Temple's bound for H₈⁷⁺ as a piece of the face-centred cubic lattice

Nuclei 1–8, each of charge 1, are fixed at (0,1,2), (1,1,1), (1,2,0), (1,3,1), (2,0,1), (2,1,2), (2,2,3) and (3,2,2), in units of 3/√2. An electron in ℝ³, at distances r₁, …, r₈ from them, has H = −½Δ − 1/r₁ − … − 1/r₈ in atomic units. We enclose its ground energy E from a trial function's mean ⟨H⟩ and variance σ².

Bounds are rounded outwards (lower ones down, upper ones up), and gaps come from the printed numbers. Each basis's ⟨H⟩ and Eckart's numerator are rounded up, and ρ and Eckart's denominator down.

The point group is C₁, and no two sites are equivalent. The distances, which the sums use unrounded, are
site | to 1 | to 2 | to 3 | to 4 | to 5 | to 6 | to 7 | to 8 | others' charge/distance, summed | ⟨H⟩ in its 1s orbital
1 | 0 | 3 | 5.20 | 5.20 | 5.20 | 4.24 | 5.20 | 6.71 | 1.49 | −1.98
2 | 3 | 0 | 3 | 4.24 | 3 | 3 | 5.20 | 5.20 | 1.95 | −2.44
3 | 5.20 | 3 | 0 | 3 | 5.20 | 5.20 | 6.71 | 6 | 1.56 | −2.05
4 | 5.20 | 4.24 | 3 | 0 | 6.71 | 5.20 | 5.20 | 5.20 | 1.49 | −1.98
5 | 5.20 | 3 | 5.20 | 6.71 | 0 | 3 | 6 | 5.20 | 1.56 | −2.05
6 | 4.24 | 3 | 5.20 | 5.20 | 3 | 0 | 3 | 3 | 1.95 | −2.44
7 | 5.20 | 5.20 | 6.71 | 5.20 | 6 | 3 | 0 | 3 | 1.56 | −2.05
8 | 6.71 | 5.20 | 6 | 5.20 | 5.20 | 3 | 3 | 0 | 1.56 | −2.05

If ρ is at most the next level, then ⟨(H−E)(H−ρ)⟩ ≥ 0, so E ≥ ⟨H⟩ − σ²/(ρ − ⟨H⟩) once ⟨H⟩ < ρ. Birman–Schwinger with N Sturmian shells on each of the 8 sites and a bounded tail certifies these floors under the first three levels:
N | lowest | second | third | time
2 | −5.56 | −5.56 | −5.56 | 0.1 s
4 | −3.03 | −2.98 | −2.94 | 0.2 s
6 | −2.64 | −2.47 | −2.32 | 0.9 s
7 | −2.603 | −2.412 | −2.243 | 2.1 s
So take ρ = −2.42.

As a first trial function u, add up
−e^(−0.06r₁²) + e^(−0.5r₁²);
e^(−0.06r₂²) + 10e^(−0.5r₂²);
e^(−0.5r₃²);
−e^(−0.06r₅²) + 2e^(−0.5r₅²);
e^(−0.06r₆²) + 10e^(−0.5r₆²);
e^(−0.5r₇²);
e^(−0.5r₈²).
With T = −½Δ and V = T − H, normalized u has ⟨T⟩ = 0.4912, ⟨V⟩ = 2.9433, ‖Tu‖² = 0.558, 2⟨Tu,Vu⟩ = 3.444 and ⟨V²⟩ = 9.359. So ⟨H⟩ is in [−2.4522, −2.4521] and σ² = ‖Hu‖² − ⟨H⟩² ≈ 0.558 − 3.444 + 9.359 − 6.013, from unrounded integrals, is at most 0.461, which gives E ≥ −2.4522 − 0.461/0.0321 ≥ −16.9.

Now give each site Gaussians with exponents 0.012×2.5ʲ, j = 0–31 for s, 1–10 for p, 1–6 for d and 2–4 for f; the interval integrals take 119 s. Temple uses the Ritz vector, and Lehmann's bound is Temple's maximized over the basis, which grows in j or in angular momentum, whichever gives the smaller σ². The split is the percentage of σ² within 0.15 of a site, from 0.15 to 1.5, and beyond 1.5 (uncertified).
basis | size | ⟨H⟩ | σ² ≤ | split | Temple | Lehmann | its gap/(−E)
s, j≤3 | 32 | −2.450 | 0.285 | 30/51/19 | −11.95 | −11.84 | 366%
sp, j≤3 | 104 | −2.487 | 0.242 | 34/54/12 | −6.10 | −5.92 | 134%
sp, j≤6 | 200 | −2.563 | 0.218 | 84/15/1 | −4.09 | −3.80 | 48%
sp, j≤10 | 328 | −2.566 | 0.0496 | 95/4/1 | −2.91 | −2.88 | 12%
sp, j≤15 | 368 | −2.5665 | 0.00736 | 72/17/11 | −2.617 | −2.613 | 1.8%
sp, j≤20 | 408 | −2.5665 | 0.00270 | 24/46/30 | −2.585 | −2.582 | 0.60%
spd, j≤20 | 648 | −2.56711 | 0.000743 | 71/17/12 | −2.5722 | −2.5719 | 0.19%
spd, j≤25 | 688 | −2.56711 | 0.000292 | 26/44/30 | −2.5691 | −2.5688 | 0.066%
spdf, j≤25 | 856 | −2.567153 | 8.85×10⁻⁵ | 62/22/16 | −2.56776 | −2.56772 | 0.022%
spdf, j≤31 | 904 | −2.567153 | 3.93×10⁻⁵ | 15/49/36 | −2.56743 | −2.56739 | 0.0092%
In the last row Temple's bound is 3.93×10⁻⁵/0.147 ≈ 0.00027 under ⟨H⟩, and beats the Sturmian floor −2.603.

Raising the top exponent from 114 to 11176 divides σ² by 6.7 and lifts Temple's bound by 0.29, while the unrounded ⟨H⟩ moves by 1×10⁻⁵. A missing cusp costs variance in proportion to (charge × ψ)² at the site. The best ψ has |ψ| = 0.054 at {1}, |ψ| = 0.37 at {2}, |ψ| = 0.055 at {3}, |ψ| = 0.025 at {4}, |ψ| = 0.10 at {5}, |ψ| = 0.38 at {6}, |ψ| = 0.062 at {7} and |ψ| = 0.063 at {8}, which, counting every site, predicts shares of 1%, 45%, 1%, <1%, 3%, 47%, 1% and 1%; within 0.15 of the sites, the row sp, j≤10 has 1%, 45%, 1%, <1%, 3%, 47%, 1% and 1%.

Leaving out some of the 904 functions moves the two unrounded bounds as follows:
left out | ⟨H⟩ rises by | Lehmann falls by
j>10 | 1.6×10⁻⁵ | 0.30
exponents up to 0.03 | 9.3×10⁻⁸ | 3.4×10⁻⁶
p | 0.0013 | 0.032
d | 0.00030 | 0.0060
f | 3.5×10⁻⁵ | 0.00099
those on {1} | 0.00054 | 0.0074
those on {2} | 0.020 | 0.090
those on {3} | 0.00054 | 0.0054
those on {4} | 0.00014 | 0.0017
those on {5} | 0.0017 | 0.024
those on {6} | 0.022 | 0.11
those on {7} | 0.00066 | 0.0063
those on {8} | 0.00069 | 0.0065

The second level's floor from N = 4, −2.98, is under E itself and can't serve as ρ. With ρ = −2.47 from N = 6, Temple's last gap would be 0.00040 in place of 0.00027. Lehmann's method with two levels under ρ = −2.25 gives E ≥ −2.56726. Its floor for the second level, with the second Ritz value, puts that level in [−2.35654, −2.35621], which is [0.21061, 0.21105] above E. By Eckart's inequality, at most (⟨H⟩ − E)/(ρ − E) ≤ 0.00011/0.147 ≤ 0.00075 of the last Ritz vector's squared norm lies outside the true state. Altogether −2.56726 ≤ E ≤ −2.567153.